Branching on symmetry in a 2-RDM bound: 7 electrons in 8 orbitals of CoClF

CoClF, bent to 120°. It lies in the xy plane. Bond lengths in Å: Co–Cl 2.10. We keep 7 electrons in 8 localized ROHF/def2-SVP orbitals of the doublet, and freeze the other 46. Filled in the mean field: 1 = σ(Co–Cl), 2 = d(Co), 3 = dz²(Co). Half filled: 4 = d′(Co). Empty: 5 = σ*(Co–Cl), 6 = d′′(Co), 7 = outer dz²(Co), 8 = outer d(Co). Outer orbitals lie beyond the valence shells.

H = Σ h_pq E_pq + ½ Σ (pq|rs)(E_pq E_rs − δ_qr E_ps), where E_pq = a_p†a_q + b_p†b_q, and a and b annihilate up and down electrons. Our bounds are for this finite model, defined by these rounded integrals, with h_pq = h_qp, (pq|rs) = (qp|rs) = (rs|pq) and all others zero. Repulsion integrals under 12 were replaced by their mean field. All energies are in millihartree.
h11 = −3043, h22 = −4973, h33 = −4940, h44 = −4946, h55 = −2390, h66 = −4462, h77 = −2398, h88 = −2381, h13 = 19, h15 = −205, h16 = 383, h24 = −2, h28 = 875, h35 = 254, h36 = 56, h37 = 896, h48 = 1, h56 = 690, h57 = −248, h67 = −76
(11|11) = 594, (11|22) = 356, (11|33) = 344, (11|44) = 345, (11|55) = 294, (11|66) = 346, (11|77) = 317, (11|88) = 330, (22|22) = 963, (22|33) = 893, (22|44) = 892, (22|55) = 394, (22|66) = 816, (22|77) = 598, (22|88) = 637, (33|33) = 949, (33|44) = 915, (33|55) = 390, (33|66) = 793, (33|77) = 625, (33|88) = 604, (44|44) = 970, (44|55) = 390, (44|66) = 806, (44|77) = 607, (44|88) = 600, (55|55) = 285, (55|66) = 377, (55|77) = 336, (55|88) = 346, (66|66) = 795, (66|77) = 546, (66|88) = 559, (77|77) = 507, (77|88) = 472, (88|88) = 513
(15|15) = 39, (16|16) = 15, (18|18) = 13, (23|23) = 32, (24|24) = 37, (26|26) = 28, (28|28) = 132, (34|34) = 22, (35|35) = 15, (36|36) = 38, (37|37) = 128, (38|38) = 12, (46|46) = 36, (48|48) = 12, (56|56) = 39, (57|57) = 22, (58|58) = 20, (67|67) = 16, (78|78) = 18
(11|15) = −74, (11|37) = −16, (11|56) = −36, (22|15) = 56, (22|16) = −81, (22|28) = −238, (22|35) = −65, (22|37) = −210, (22|56) = −136, (22|57) = 57, (22|67) = 13, (33|15) = 55, (33|16) = −73, (33|28) = −213, (33|35) = −64, (33|36) = −23, (33|37) = −225, (33|56) = −125, (33|57) = 59, (33|67) = 22, (44|15) = 55, (44|16) = −75, (44|28) = −217, (44|35) = −60, (44|36) = −32, (44|37) = −220, (44|56) = −127, (44|57) = 51, (44|67) = 21, (55|16) = −18, (55|28) = −32, (55|35) = −13, (55|37) = −35, (55|56) = −34, (55|57) = 12, (66|15) = 50, (66|16) = −76, (66|28) = −190, (66|35) = −50, (66|36) = −22, (66|37) = −176, (66|56) = −127, (66|57) = 34, (66|67) = 12, (77|15) = 37, (77|16) = −35, (77|28) = −91, (77|35) = −29, (77|37) = −84, (77|56) = −59, (77|57) = 35, (88|15) = 36, (88|16) = −43, (88|28) = −92, (88|35) = −28, (88|37) = −89, (88|56) = −73, (88|57) = 38, (88|67) = 12
(15|16) = −13, (15|28) = −12, (15|37) = −12, (16|28) = 27, (16|37) = 27, (16|56) = 20, (23|78) = 16, (24|48) = −13, (26|68) = −12, (28|35) = 30, (28|37) = 109, (28|56) = 47, (28|57) = −15, (35|37) = 30, (35|56) = 14, (36|37) = 13, (37|56) = 50, (37|57) = −13, (58|78) = 12

We want a narrow window on the energy E of the lowest doublet. Does symmetry help more than further positivity conditions? The variational 2-RDM (two-electron reduced density matrix) lower bound, or bootstrap, is a semidefinite program. Its unknowns are the one- and two-body moments (expectation values), and it minimizes ⟨H⟩ under conditions that the true state meets. The moments that it finds, the minimizer, need not be those of any state. They can be taken real, and averaged over spin rotations and the changes of orbitals' signs that leave H unchanged. For an open shell, averaging over rotations makes the program smaller but the bound weaker. We start with the sum rules ⟨N⟩ = 7, ⟨E_pq N⟩ = 7⟨E_pq⟩ and ⟨S²⟩ = ¾, and with ⟨O†O⟩ ≥ 0 for every O that removes two electrons (the P condition), adds two (Q) or moves one (G). Our plan from the start is to branch on a symmetry. In the first step we compare that with some cheap conditions, and then we set a target for the gap. At each later step we try further conditions, going on to larger ones, up to a limit, if none gains much. We shortlist them by their results, and from that list keep the cheapest that meets the target, or else the cheapest that gains at least nine tenths as much as the best.

For orbital 1, say, n1 = E11, m1 = 2 − n1, q1 = n1 − 1, S1 is its spin, and z1, s1 and d1 project on zero, single and double occupation. A configuration lists the number of electrons in each orbital. The upper bound comes from a trial state, here the lowest doublet eigenvector, at −17841.937. Its main configurations, with their weights rounded down, are 22210000 94.7%, 22010200 1.7%, 20210200 1.6%, 21110011 0.42%, 22010020 0.15%, 20210002 0.15%. Numbers are computed in floating point unless they are called proved. Proved bounds are rounded outwards. Unproved energies and gains can be off by 1 in their last digit, as we round them so that they add up. Working uses the printed numbers, an expectation value given without working uses the unrounded moments, and a 0 may be a small number rounded.

Step 1. P, Q and G give −17850.096, which leaves a gap of 8.159. We show a few of the moments, rounded, in units of 10⁻⁴. We mostly pick ones that differ a lot from the trial state's, or that a test below depends on.
moment | meaning | trial state | minimizer
n6 | electrons in d′′(Co) | 742 | 1639
s4 | d′(Co) singly occupied | 9988 | 9117
z1 | σ(Co–Cl) empty | 13 | 51
S1·S4 | spin correlation of σ(Co–Cl) and d′(Co) | −2 | −92
S4·S6 | spin correlation of d′(Co) and d′′(Co) | 3 | 278
E65 | an electron from σ*(Co–Cl) to d′′(Co) | −156 | −403
E51² | a pair from σ(Co–Cl) to σ*(Co–Cl) | −584 | −1060
Against the trial state, the minimizer changes the terms of H that move no electrons by +15.77. Among the others, it saves most on moving an electron from σ*(Co–Cl) to d′′(Co) (−6.40).

To find the numbered tests, we scan thousands of simple inequalities at the minimizer, and pick a few that it breaks, favouring short ones with a large estimated gain. For contrast, we sometimes add one that it meets.

(1) The spin of σ(Co–Cl) can't pair fully with d′(Co) and d′′(Co) at once. They have spin j ≤ 1, and its product with a spin ½ is at least −(j + 1)/2. So S1·(S4 + S6) ≥ −s1.
⟨s1 + S1·S4 + S1·S6⟩ = 42 + (−92) + (−41) = −91, which is impossible. The trial state gives 14.

Erdahl's T1 condition is ⟨O†O + OO†⟩ ≥ 0 for any sum O of products of three annihilators. The three-body terms cancel. T2 is like T1, but for products of a creator followed by two annihilators. Braces limit O to some orbitals. Three sets in braces give the orbitals for each of O's three factors. Doublet or quartet limits O to that spin. We can ask that a few orbitals have a positive reduced density matrix, with only the electron numbers and spins that the other orbitals can complete. Its higher moments are new unknowns, shared with any other condition on those orbitals.
A condition's cost is its number of Lagrange multipliers: one for an equation or inequality, and r(r + 1)/2 for each spin block with r rows, which makes 6304 for P, Q and G. Its least eigenvalue is that of its matrix at the current minimizer, in the moments' units, with a row for each distinct product of operators. Its gain is the rise in the bound when we add it and solve again. A density matrix has a row for each allowed state. Higher moments are chosen to make the least eigenvalue as large as possible, even where kept conditions share them.
To search for good orbitals for a type of condition, we estimate the gains of many choices, solve with up to three of the most promising, and list the best. Other candidates may just take the orbitals of a numbered test. In all we solve with 7 conditions, and list 4.
condition | cost | least eigenvalue | gain
density matrix of {1,4,6} | 105 | −18 | 0.490
T2 on {1,3,4}†{1}{5,6,7} | 216 | −41 | 0.528
quartet T1 on {1,2,3,4,5,6,7} | 630 | −71 | 0.831
quartet T2 on {1,4,5,6}†{1,4,5,7}{3,4,5,7} | 820 | −49 | 0.758

Now consider symmetry. Every term of H changes the number of electrons in {2,4,8} by an even amount, so an eigenstate can be taken to have a definite parity there, which is that of the number of singly occupied orbitals.
{2,4,8} is odd in the trial state, which requires four inequalities. The minimizer does worst on −1 + s2 + s4 + s8 ≥ 0, with ⟨−1 + s2 + s4 + s8⟩ = −10000 + 373 + 9117 + 30 = −480, which shows that it mixes in the other parity.

We can add the density matrix of such a set with both parities, or branch: solve once with only its even states and once with only its odd ones, and take the lower of the two bounds.
orbitals | both parities | even | odd | gain
{2,4,8} | −17848.836 | −17838.332 | −17848.139 | 1.957
As planned, we branch on {2,4,8}, which gains more than the best of the conditions above, though we put a low cap on their cost. The density matrix with both parities already gives 1.260 of that gain. Adding all of T1 instead would gain 3.544 at a cost of 15792. The even branch is already above the trial state, so only the odd one needs more work, and its gap is 6.202. We set a target of 1.5. From now on, a density matrix keeps only the states that can occur in that branch.

Step 2.
moment | meaning | trial state | minimizer
n6 | electrons in d′′(Co) | 742 | 1493
m3q4 | holes in dz²(Co) times excess electrons in d′(Co) | 2 | 565
S3·S4 | spin correlation of dz²(Co) and d′(Co) | 1 | −189
S4·S6 | spin correlation of d′(Co) and d′′(Co) | 3 | 292
E65 | an electron from σ*(Co–Cl) to d′′(Co) | −156 | −360

(2) An odd number of electrons in dz²(Co), d′(Co) and outer dz²(Co) leaves a net spin. With Y = m3 − q4 − n7 and T = 2 S1 + S3 + S4 + S7, Y + 2Tz is odd, so its square is at least 1, and averaging over rotations gives 3Y² + 4T² ≥ 3.
⟨Y²⟩ = ⟨1 + m3 + n7 + 2 z3 − s4 + 2 d7 − 2 m3q4 − 2 m3n7 + 2 q4n7⟩ = 10000 + 831 + 108 + 2(327) − 9638 + 2(26) − 2(565) − 2(157) + 2(−3) = 557
⟨T²⟩ = ⟨3 s1 + ¾ s3 + ¾ s4 + ¾ s7 + 4 S1·S3 + 4 S1·S4 + 4 S1·S7 + 2 S3·S4 + 2 S3·S7 + 2 S4·S7⟩ = 3(49) + ¾(177) + ¾(9638) + ¾(57) + 4(−5) + 4(−86) + 4(−5) + 2(−189) + 2(−44) + 2(−78) = 6545
⟨3Y² + 4T² − 3⟩ = 3(557) + 4(6545) − 30000 = −2149, which is impossible. The trial state gives 2822. Mixing in 2149/4971 ≈ 43% of the trial state would repair it, so alone it can close at most that much of the gap.

(3) The spin of d′(Co) can couple to d′′(Co) only while that holds one electron, and S4·S6 is −¾ in a singlet and ¼ in a triplet. So S4·S6 ≤ ¼ s6.
⟨¼ s6 − S4·S6⟩ = ¼(490) − 292 = −169.5, which is impossible. The trial state gives 12.5.

T2′ extends T2 by letting each of its two squares add its own single annihilators, on any of the same orbitals, to O.
We solve with 18 conditions, and list 12.
condition | cost | least eigenvalue | gain
(2) alone | 1 | – | 0.173
(3) alone | 1 | – | 0.228
density matrix of {4,6} | 15 | −85 | 0.270
T2′ on {4,7} | 81 | −23 | 0.138
quartet T1 on {1,2,3,4,5,6,7} | 630 | −69 | 0.836
T2 on {3,4,6}†{1,2}{3,5,6} | 837 | −149 | 0.751
T1 on {2,3,4,5,6} | 875 | −169 | 0.828
density matrix of {1,3,4,7} | 935 | −1.6 | 0.712
T1 on {1,3,4}{4,5,6}{4,5,6,7} | 981 | −115 | 0.829
T1 on {1,4,5,6}{3,4,6,7}{3,4,5,6,7} | 2163 | −120 | 1.250
T2 on {3,4,6}†{1,2}{3,4,5,6,7} | 2295 | −155 | 0.847
T1 on {1,3,4,5,6,7} | 2695 | −121 | 1.344
We keep T1 on {1,4,5,6}{3,4,6,7}{3,4,5,6,7}, and the gap falls to 4.952.

Step 3.
moment | meaning | trial state | minimizer
m2 | holes in d(Co) | 461 | 964
s4 | d′(Co) singly occupied | 9988 | 9670
q4n6 | excess electrons in d′(Co) times electrons in d′′(Co) | 1 | 332
S4·S7 | spin correlation of d′(Co) and outer dz²(Co) | 0 | −72
E65 | an electron from σ*(Co–Cl) to d′′(Co) | −156 | −302

(4) W = 3 S3·S7 + 2 S4·S7 vanishes unless outer dz²(Co) has an unpaired electron. If only orbital 3 has one too, W ≥ −9/4, and if only 4 has, W ≥ −3/2. If both have, W is 5/4 in the quartet and −5/4 ± ½√7 in the doublets. So, rounding down, W ≥ −(21/8) s7.
⟨(21/8) s7 + 3 S3·S7 + 2 S4·S7⟩ = (21/8)(60) + 3(−44) + 2(−72) = −118.5, which is impossible. The trial state gives 36. So alone it can close at most 118.5/154.5 ≈ 77% of the gap.

(5) An orbital that is empty or doubly occupied acts as a spin ½ (Anderson's pseudospin), which adding a pair flips. W = ¼[(n4 − 1)(n6 − 1) − (E46² + E64²)] is a product of the pseudospins of d′(Co) and d′′(Co). It is ¼ or −¾ if neither is singly occupied, and otherwise 0. So W ≤ ¼(1 − s4).
⟨¼(1 − s4) − W⟩ = ⟨¼ + ¼ q4 − ¼ s4 − ¼ q4n6 + ½ E64²⟩ = 2500 + ¼(234) − ¼(9670) − ¼(332) + ½(−161) = −22.5, which is impossible. The trial state gives 3.7.

We solve with 16 conditions, and list 11.
condition | cost | least eigenvalue | gain
(5) alone | 1 | – | 0.018
(4) alone | 1 | – | 0.236
density matrix of {4,6} | 15 | −48 | 0.157
density matrix of {3,4,7} | 105 | −1.8 | 0.289
quartet T2 on {3,4,5,6,7} | 1275 | −41 | 0.449
density matrices of {3,4,5,7} and {3,4,6,7} | 1870 | −3.2 | 1.368
T1 on {1,3,4,5,6,7} | 2695 | −6.4 | 0.094
T2′ on {3,4,6,7} | 2928 | −93 | 0.732
quartet T2 on {1,3,4,5,6,7} | 4095 | −41 | 1.063
T1 on {1,2,3,4,5,6,8} | 6958 | −133 | 1.260
T2′ on {1,2,3,5,6}†{2,5,6}{1,3,5,6} | 7140 | −75 | 0.472
The last addition has cut the gain of T1 on {1,3,4,5,6,7} from 1.344 to 0.094. We keep the density matrices of {3,4,5,7} and {3,4,6,7}, and the gap falls to 3.584.

Step 4.
moment | meaning | trial state | minimizer
n6 | electrons in d′′(Co) | 742 | 1035
s4 | d′(Co) singly occupied | 9988 | 9866
S1·S4 | spin correlation of σ(Co–Cl) and d′(Co) | −2 | −55
S4·S5 | spin correlation of d′(Co) and σ*(Co–Cl) | −1 | −37
E65 | an electron from σ*(Co–Cl) to d′′(Co) | −156 | −249
Against the trial state, the minimizer changes the terms of H that move no electrons by +6.63. Among the others, it saves most on moving an electron from σ*(Co–Cl) to d′′(Co) (−2.70), then two electrons from d(Co) and dz²(Co) to outer dz²(Co) and outer d(Co) (−1.50), then a pair from σ(Co–Cl) to σ*(Co–Cl) (−0.82).

(6) Let T = S1 + S5, the spin of σ(Co–Cl) and σ*(Co–Cl), and R = S − T. They must couple to spin ½, so T·S = ½(S² + T² − R²) is 0 if T² = 0, and otherwise has these ranges: T² = ¾, −¼ to ¾; T² = 2, −½ to 1. So T² + 3 T·S ≥ 0.
⟨T²⟩ = ⟨¾ s1 + ¾ s5 + 2 S1·S5⟩ = ¾(62) + ¾(78) + 2(−7) = 91
⟨T·R⟩ = ⟨S1·S2 + S1·S3 + S1·S4 + S1·S6 + S1·S7 + S1·S8 + S2·S5 + S3·S5 + S4·S5 + S5·S6 + S5·S7 + S5·S8⟩ = −30 + (−6) + (−55) + (−36) + (−3) + 6 + (−9) + (−18) + (−37) + (−23) + (−5) + 1 = −215
With T·S = T² + T·R, ⟨T² + 3 T·S⟩ = ⟨4 T² + 3 T·R⟩ = 4(91) + 3(−215) = −281, which is impossible. The trial state gives 48. So alone it can close at most 281/329 ≈ 85% of the gap.

(7) While σ(Co–Cl) holds one electron, the other orbitals have spin 0 or 1, to make ½ in all. Then S1·S = ½(S² + S1² − (S − S1)²) is ¾ or −¼. So S1·S ≥ −¼ s1.
⟨S1·S⟩ = ⟨¾ s1 + S1·S2 + S1·S3 + S1·S4 + S1·S5 + S1·S6 + S1·S7 + S1·S8⟩ = ¾(62) + (−30) + (−6) + (−55) + (−7) + (−36) + (−3) + 6 = −84.5
⟨¼ s1 + S1·S⟩ = ¼(62) + (−84.5) = −69, which is impossible. The trial state gives 8.1.

(8) Let T = S1 + S4 + S5, the spin of σ(Co–Cl), d′(Co) and σ*(Co–Cl), and X = s4 − s1 − s5. If just 4 is singly occupied, X = 1 and a spin is left over, so T² ≥ ¾. Otherwise X ≤ 0. So T² ≥ ¾X.
⟨T² − ¾X⟩ = ⟨(3/2) s1 + (3/2) s5 + 2 S1·S4 + 2 S1·S5 + 2 S4·S5⟩ = (3/2)(62) + (3/2)(78) + 2(−55) + 2(−7) + 2(−37) = 12, so it holds. The trial state gives 117.

We solve with 15 conditions, and list 12.
condition | cost | least eigenvalue | gain
(7) alone | 1 | – | 0.143
(6) alone | 1 | – | 0.262
(7) for every choice of orbitals | 8 | – | 0.246
(6) for every choice of orbitals | 28 | – | 0.262
(8) for every choice of orbitals | 168 | – | 0.000
T2′ on {1,4,5} | 606 | −11 | 0.030
density matrix of {1,3,5,6} | 934 | −0.45 | 0.585
quartet T2 on {1,3,4,5,6,7} | 4095 | −21 | 0.616
T1 on {1,2,3,4,5,6,8} | 6958 | −53 | 0.695
T2′ on {1,3,5,6,7} | 10455 | −23 | 0.629
quartet T2 on {1,3,4,5,6,7,8}†{1,3,4,5,6,8}{2,3,4,5,6,8} | 10878 | −25 | 0.875
all of T1 | 15792 | −64 | 1.181
We keep all of T1, and the gap falls to 2.403.

Step 5.
moment | meaning | trial state | minimizer
q4 | excess electrons in d′(Co) | 11 | 128
s4 | d′(Co) singly occupied | 9988 | 9825
z1 | σ(Co–Cl) empty | 13 | 22
S1·S4 | spin correlation of σ(Co–Cl) and d′(Co) | −2 | −66
E65 | an electron from σ*(Co–Cl) to d′′(Co) | −156 | −231

(9) The spin of σ(Co–Cl) can't pair fully with d(Co), d′(Co) and d′′(Co) at once. They have spin j ≤ 3/2. So S1·(S2 + S4 + S6) ≥ −(5/4) s1.
⟨(5/4) s1 + S1·S2 + S1·S4 + S1·S6⟩ = (5/4)(64) + (−11) + (−66) + (−34) = −31, which is impossible. The trial state gives 23.3. So alone it can close at most 31/54.3 ≈ 57% of the gap.

(10) An odd number of electrons in d′(Co) leaves a net spin. With Y = q4 and T = 2 S1 + S4, Y + 2Tz is odd, so 3Y² + 4T² ≥ 3.
⟨Y²⟩ = ⟨1 − s4⟩ = 10000 − 9825 = 175
⟨T²⟩ = ⟨3 s1 + ¾ s4 + 4 S1·S4⟩ = 3(64) + ¾(9825) + 4(−66) ≈ 7297
⟨3Y² + 4T² − 3⟩ = 3(175) + 4(7297) − 30000 = −287, which is impossible. The trial state gives 434. So alone it can close at most 287/721 ≈ 40% of the gap.

condition | cost | least eigenvalue | gain
(10) alone | 1 | – | 0.036
(9) alone | 1 | – | 0.066
density matrix of {1,4} | 15 | −3.1 | 0.036
T2′ on {1,4,5,6,7} | 10455 | −20 | 0.139
quartet T2 on {1,2,3,4,5,6,8} | 10878 | −21 | 0.302
T2′ on {1,2,3,5,7,8} | 30201 | −16 | 0.431
T2 on {1,2,3,4,5,6,8}†{1,2,5}{1,2,3,4,5,6,7,8} | 45402 | −18 | 0.335
We keep T2′ on {1,2,3,5,7,8}, and the gap falls to 1.972.

Step 6.
moment | meaning | trial state | minimizer
d5 | σ*(Co–Cl) doubly occupied | 12 | 19
m2 | holes in d(Co) | 461 | 643
s4 | d′(Co) singly occupied | 9988 | 9879
S4·S5 | spin correlation of d′(Co) and σ*(Co–Cl) | −1 | −45
E65 | an electron from σ*(Co–Cl) to d′′(Co) | −156 | −223

(11) While σ*(Co–Cl) holds one electron, the other orbitals have spin 0 or 1, to make ½ in all. Then S5·S = ½(S² + S5² − (S − S5)²) is ¾ or −¼. So S5·S ≥ −¼ s5.
⟨S5·S⟩ = ⟨¾ s5 + S1·S5 + S2·S5 + S3·S5 + S4·S5 + S5·S6 + S5·S7 + S5·S8⟩ = ¾(80) + (−6) + (−9) + (−16) + (−45) + (−22) + (−4) + 1 = −41
⟨¼ s5 + S5·S⟩ = ¼(80) + (−41) = −21, which is impossible. The trial state gives 11.4.

condition | cost | least eigenvalue | gain
(11) for every choice of orbitals | 8 | – | 0.209
quartet T2 on {1,2,3,4,5,6,7} | 10878 | −14 | 0.255
T2 on {1,2,3,4,5,6,8}†{1,2,5}{1,2,3,4,5,6,7,8} | 45402 | −14 | 0.174
We keep quartet T2 on {1,2,3,4,5,6,7}, and the gap falls to 1.717.

We stop here, at our limit of six steps.

The bound falls short of the target. Without branching, the same additions and the density matrix of {2,4,8} with both parities would leave 1.888. For comparison, the odd branch would leave 3.122 with all of T1 at a cost of 15792, or 0.359 with all of T2′ at a cost of 164856.

For the member of the multiplet with Sz = S, which S₊ annihilates, instead of the average over rotations, P, Q and G alone would cost 18200 and leave an energy gap of 4.282.

For the conditions that we kept, the Lagrange multipliers write H as a constant plus terms with nonnegative expectation values (a sum-of-squares certificate, too long to print). Rounding them and the trial state, checking in exact arithmetic and rounding the result outwards proves that the even branch is at least −17838.332, and that −17843.655 ≤ E ≤ −17841.937.
Evaluating the certificate in the trial state shows where the remaining gap is, rounded so as to add up: 0.148 in P, 0.032 in Q, 0.560 in G, 0.043 in the density matrix of {2,4,8}, 0.095 in the density matrices of {3,4,5,7} and {3,4,6,7}, 0.338 in all of T1, 0.317 in T2′ on {1,2,3,5,7,8} and 0.184 in quartet T2 on {1,2,3,4,5,6,7}. The other condition has under 0.001.